Cutting planes from counting electrons and coupling spins: 6 electrons in 6 orbitals of ScC⁺ at 3.05 Å

ScC⁺, with its nuclei 3.05 Å apart along z. We keep 6 electrons in 6 localized ROHF/def2-SVP orbitals of the triplet, and freeze the other 20. Filled in the mean field: 1 = s(C), 2 = dxz(Sc). Half filled: 3 = pz(C), 4 = py(C). Empty: 5 = s(Sc), 6 = px(C).

H = Σ h_pq E_pq + ½ Σ (pq|rs)(E_pq E_rs − δ_qr E_ps), where E_pq = a_p†a_q + b_p†b_q, and a and b annihilate up and down electrons. Our bounds are for this finite model, defined by these rounded integrals, with h_pq = h_qp, (pq|rs) = (qp|rs) = (rs|pq) and all others zero. All energies are in millihartree.
h11 = −2778, h22 = −1622, h33 = −2436, h44 = −2433, h55 = −1384, h66 = −2439, h13 = 23, h15 = 93, h26 = −137, h35 = −96
(11|11) = 564, (11|22) = 193, (11|33) = 536, (11|44) = 550, (11|55) = 177, (11|66) = 552, (22|22) = 488, (22|33) = 191, (22|44) = 181, (22|55) = 283, (22|66) = 195, (33|33) = 567, (33|44) = 515, (33|55) = 173, (33|66) = 517, (44|44) = 582, (44|55) = 169, (44|66) = 526, (55|55) = 235, (55|66) = 173, (66|66) = 589
(12|12) = 4, (13|13) = 108, (14|14) = 112, (15|15) = 7, (16|16) = 111, (23|23) = 2, (24|24) = 1, (25|25) = 11, (26|26) = 21, (34|34) = 30, (35|35) = 10, (36|36) = 30, (45|45) = 2, (46|46) = 29, (56|56) = 2
(11|13) = −9, (11|15) = −38, (11|26) = 57, (11|35) = 47, (22|13) = −31, (22|15) = 3, (22|26) = −57, (22|35) = −15, (33|13) = 32, (33|15) = −29, (33|26) = 51, (33|35) = 49, (44|13) = 14, (44|15) = −35, (44|26) = 54, (44|35) = 44, (55|13) = −23, (55|26) = −21, (55|35) = −8, (66|13) = 14, (66|15) = −35, (66|26) = 61, (66|35) = 45
(12|16) = 18, (12|23) = −1, (12|25) = 2, (12|36) = 1, (12|56) = −2, (13|15) = 13, (13|26) = 5, (13|35) = 2, (14|34) = 11, (14|45) = −8, (15|26) = −6, (15|35) = −6, (16|23) = −2, (16|25) = 2, (16|36) = 12, (16|56) = −10, (23|25) = −2, (23|36) = 5, (23|56) = 1, (24|46) = 4, (25|56) = −1, (26|35) = 9, (34|45) = 3, (36|56) = 3

How far can a lower bound on the energy E of the lowest triplet be raised by linear inequalities that can be derived by hand, with no new matrix conditions? The variational 2-RDM (two-electron reduced density matrix) lower bound, or bootstrap, is a semidefinite program. Its unknowns are the one- and two-body moments (expectation values), and it minimizes ⟨H⟩ under conditions that the true state meets. The moments that it finds, the minimizer, need not be those of any state. They can be taken real, and averaged over spin rotations and the changes of orbitals' signs that leave H unchanged. For an open shell, averaging over rotations makes the program smaller but the bound weaker. We start with the sum rules ⟨N⟩ = 6, ⟨E_pq N⟩ = 6⟨E_pq⟩ and ⟨S²⟩ = 2, and with ⟨O†O⟩ ≥ 0 for every O that removes two electrons (the P condition), adds two (Q) or moves one (G). At each step we try several further conditions, and keep the cheapest that gains at least three quarters as much as the best.

For orbital 1, say, α1 = a1†a1, β1 = b1†b1, α1′ = 1 − α1, n1 = E11, q1 = n1 − 1, S1 is its spin, and z1 and s1 project on zero and single occupation. A configuration lists the number of electrons in each orbital. The upper bound comes from a truncated configuration-interaction (CI) trial state, here CI in the configurations 211110, 212100, 011112, 201111, 012102, 202101, 111102 and 110112, at −8756.061. Its main configurations, with their weights rounded down, are 211110 87.4%, 212100 8.9%, 011112 1.8%, 201111 1.2%, 012102 0.19%, 202101 0.15%. We build several such states with the help of full CI, which is affordable here, and pick one with a small error. Full CI also guides the search, by showing how much is left to gain. Numbers are computed in floating point unless they are called proved. Proved bounds are rounded outwards. Unproved energies and gains can be off by 1 in their last digit, as we round them so that they add up. Working uses the printed numbers, an expectation value given without working uses the unrounded moments, and a 0 may be a small number rounded.

Step 1. P, Q and G give −8781.690, which leaves a gap of 25.629. We show a few of the moments, rounded, in units of 10⁻³. We mostly pick ones that differ a lot from the trial state's, or that a test below depends on.
moment | meaning | trial state | minimizer
n6 | electrons in px(C) | 58 | 609
z1 | s(C) empty | 20 | 66
S1·S4 | spin correlation of s(C) and py(C) | 0 | 28
S1·S5 | spin correlation of s(C) and s(Sc) | 0 | −49
S2·S6 | spin correlation of dxz(Sc) and px(C) | 0 | −267
E62 | an electron from dxz(Sc) to px(C) | −115 | 136
E41² | a pair from s(C) to py(C) | 0 | −200
Against the trial state, the minimizer changes the terms of H that move no electrons by +53.58. Among the others, it saves most on moving an electron from dxz(Sc) to px(C) (−33.01), then a pair from s(C) to py(C) (−22.45).

To find the numbered tests, we scan thousands of simple inequalities at the minimizer, and pick a few that it breaks, favouring short ones with a large estimated gain.

(1) X = β1′ + α5 − α1′ takes integer values, so X(X − 1) ≥ 0.
⟨½X(X − 1)⟩ = ⟨α1′ − α1′β1′ − α1′α5 + β1′α5⟩ = 76 − 66 − 65 + 33 = −22, which is impossible. The trial state gives 0.5.

(2) The spin of s(C) can't pair fully with dxz(Sc) and s(Sc) at once. They have spin j ≤ 1, and its product with a spin ½ is at least −(j + 1)/2. So S1·(S2 + S5) ≥ −s1.
⟨s1 + S1·S2 + S1·S5⟩ = 19 + (−20) + (−49) = −50, which is impossible. The trial state gives 1.2.

(3) The spin of py(C) can couple to s(C) only while that holds one electron, and S1·S4 is −¾ in a singlet and ¼ in a triplet. So S1·S4 ≤ ¼ s1.
⟨¼ s1 − S1·S4⟩ = ¼(19) − 28 = −23.25, which is impossible. The trial state gives 0.3.

A condition's cost is its number of Lagrange multipliers: one for an equation or inequality, and r(r + 1)/2 for each spin block with r rows, which makes 2034 for P, Q and G. Its gain is the rise in the bound when we add it and solve again.
condition | cost | gain
(1) alone | 1 | 1.228
(2) alone | 1 | 0.872
(3) alone | 1 | 2.536
(1), (2) and (3) | 3 | 3.494
(1) for every choice of orbitals | 30 | 1.378
(3) for every choice of orbitals | 30 | 5.877
(2) for every choice of orbitals | 60 | 0.874
We keep (3) for every choice of orbitals, and the gap falls to 19.752.

Step 2.
moment | meaning | trial state | minimizer
n6 | electrons in px(C) | 58 | 611
q5 | excess electrons in s(Sc) | −94 | −217
z1 | s(C) empty | 20 | 45
S4·S5 | spin correlation of py(C) and s(Sc) | −266 | −43
E62 | an electron from dxz(Sc) to px(C) | −115 | 139

(4) W = 3 S1·S5 + S1·S2 vanishes unless s(C) has an unpaired electron. If only orbital 5 has one too, W ≥ −9/4, and if only 2 has, W ≥ −¾. If both have, W is 1 in the quartet and −1 ± ½√7 in the doublets. So, rounding down, W ≥ −(19/8) s1.
⟨(19/8) s1 + 3 S1·S5 + S1·S2⟩ = (19/8)(17) + 3(−34) + (−17) ≈ −79, which is impossible. The trial state gives 2.5.

(5) While py(C) holds one electron, the other orbitals have spin ½ or 3/2, to make 1 in all. Then S4·S = ½(S² + S4² − (S − S4)²) is 1 or −½. So S4·S ≤ s4.
⟨S4·S⟩ = ⟨¾ s4 + S1·S4 + S2·S4 + S3·S4 + S4·S5 + S4·S6⟩ = ¾(617) + 4 + 143 + 137 + (−43) + 63 ≈ 767
⟨s4 − S4·S⟩ = 617 − 767 = −150, which is impossible. The trial state gives 330. Mixing in 150/480 ≈ 31% of the trial state would repair it, so alone it can close at most that much of the gap.

(6) X = α3 + β3 + α5 + β5 − β1′ − 1 takes integer values, so X(X − 1) ≥ 0.
⟨½X(X − 1)⟩ = ⟨1 + 2 β1′ − α3 − β3 − α5 − β5 − β1′α3 − β1′β3 − β1′α5 − β1′β5 + α3β3 + α3α5 + β3α5 + α3β5 + β3β5 + α5β5⟩ = 1000 + 2(53) − 490 − 490 − 392 − 392 − 28 − 25 − 21 − 44 + 68 + 19 + 294 + 294 + 19 + 3 = −79, which is impossible. The trial state gives 0.7.

condition | cost | gain
(4) alone | 1 | 0.778
(5) alone | 1 | 0.402
(6) alone | 1 | 0.844
(1) alone | 1 | 0.603
(5) for every choice of orbitals | 6 | 0.402
(1) for every choice of orbitals | 30 | 0.614
(6) for every choice of orbitals | 60 | 0.934
(4) for every choice of orbitals | 120 | 0.778
We keep (6) alone, and the gap falls to 18.908.

Step 3.
moment | meaning | trial state | minimizer
n6 | electrons in px(C) | 58 | 575
q2 | excess electrons in dxz(Sc) | −14 | 90
z1 | s(C) empty | 20 | 43
S2·S6 | spin correlation of dxz(Sc) and px(C) | 0 | −263
E62 | an electron from dxz(Sc) to px(C) | −115 | 118

(7) The spin of s(C) can't pair fully with s(Sc) and px(C) at once. They have spin j ≤ 1. So S1·(S5 + S6) ≥ −s1.
⟨s1 + S1·S5 + S1·S6⟩ = 18 + (−40) + 5 = −17, which is impossible. The trial state gives 1.1.

(8) While s(C) holds one electron, the other orbitals have spin ½ or 3/2, to make 1 in all. Then S1·S = ½(S² + S1² − (S − S1)²) is 1 or −½. So S1·S ≥ −½ s1.
⟨S1·S⟩ = ⟨¾ s1 + S1·S2 + S1·S3 + S1·S4 + S1·S5 + S1·S6⟩ = ¾(18) + (−18) + 5 + 5 + (−40) + 5 = −29.5
⟨½ s1 + S1·S⟩ = ½(18) + (−29.5) = −20.5, which is impossible. The trial state gives 1.1.

(9) X = α2 + β2 + α6 + β6 − α1′ − 1 takes integer values, so X(X − 1) ≥ 0.
⟨½X(X − 1)⟩ = ⟨1 + 2 α1′ − α2 − β2 − α6 − β6 − α1′α2 − α1′β2 − α1′α6 − α1′β6 + α2β2 + α2α6 + β2α6 + α2β6 + β2β6 + α6β6⟩ = 1000 + 2(53) − 545 − 545 − 288 − 288 − 28 − 16 − 41 − 44 + 114 + 43 + 218 + 218 + 43 + 31 = −22, which is impossible. The trial state gives 0.7.

A triangle inequality says that the probabilities of an occupation pattern on three spin orbitals and of its opposite have a nonnegative sum.
condition | cost | gain
(7) alone | 1 | 0.318
(8) alone | 1 | 0.156
(9) alone | 1 | 0.090
(4) alone | 1 | 0.894
(7), (8) and (9) | 3 | 0.391
(8) for every choice of orbitals | 6 | 0.156
(7) for every choice of orbitals | 60 | 0.569
(9) for every choice of orbitals | 60 | 0.090
(4) for every choice of orbitals | 120 | 0.894
all triangle inequalities | 440 | 0.783
We keep (4) alone, and the gap falls to 18.014.

One more scan finds no promising inequality that differs much from the earlier tests, so we stop.

Erdahl's T1 condition is ⟨O†O + OO†⟩ ≥ 0 for any sum O of products of three annihilators. The three-body terms cancel. T2 is like T1, but for products of a creator followed by two annihilators. T2′ extends T2 by letting each of its two squares add its own single annihilators, on any of the same orbitals, to O.
These three additions cost 32, and close 30% of the gap. Leaving out each addition in turn would lose 5.410, 0.960 and 0.894. For comparison, P, Q and G would leave 16.126 with all of T1 at a cost of 2695, or 6.409 with all of T2′ at a cost of 30201. On top of all of T2′, our inequalities would still gain 0.125, so it doesn't imply them all.

For the member of the multiplet with Sz = S, which S₊ annihilates, instead of the average over rotations, P, Q and G alone would cost 5772 and leave an energy gap of 14.358.

For the conditions that we kept, the Lagrange multipliers write H as a constant plus terms with nonnegative expectation values (a sum-of-squares certificate, too long to print). Rounding them and the trial state, checking in exact arithmetic and rounding the result outwards proves −8774.076 ≤ E ≤ −8756.061.
Evaluating the certificate in the trial state shows where the remaining gap is, rounded so as to add up: 2.810 in P, 4.042 in Q, 10.897 in G, 0.213 in (3) for every choice of orbitals, 0.014 in (6) and 0.038 in (4). Full CI gives −8757.292, so 1.231 of the gap is the trial state's own error.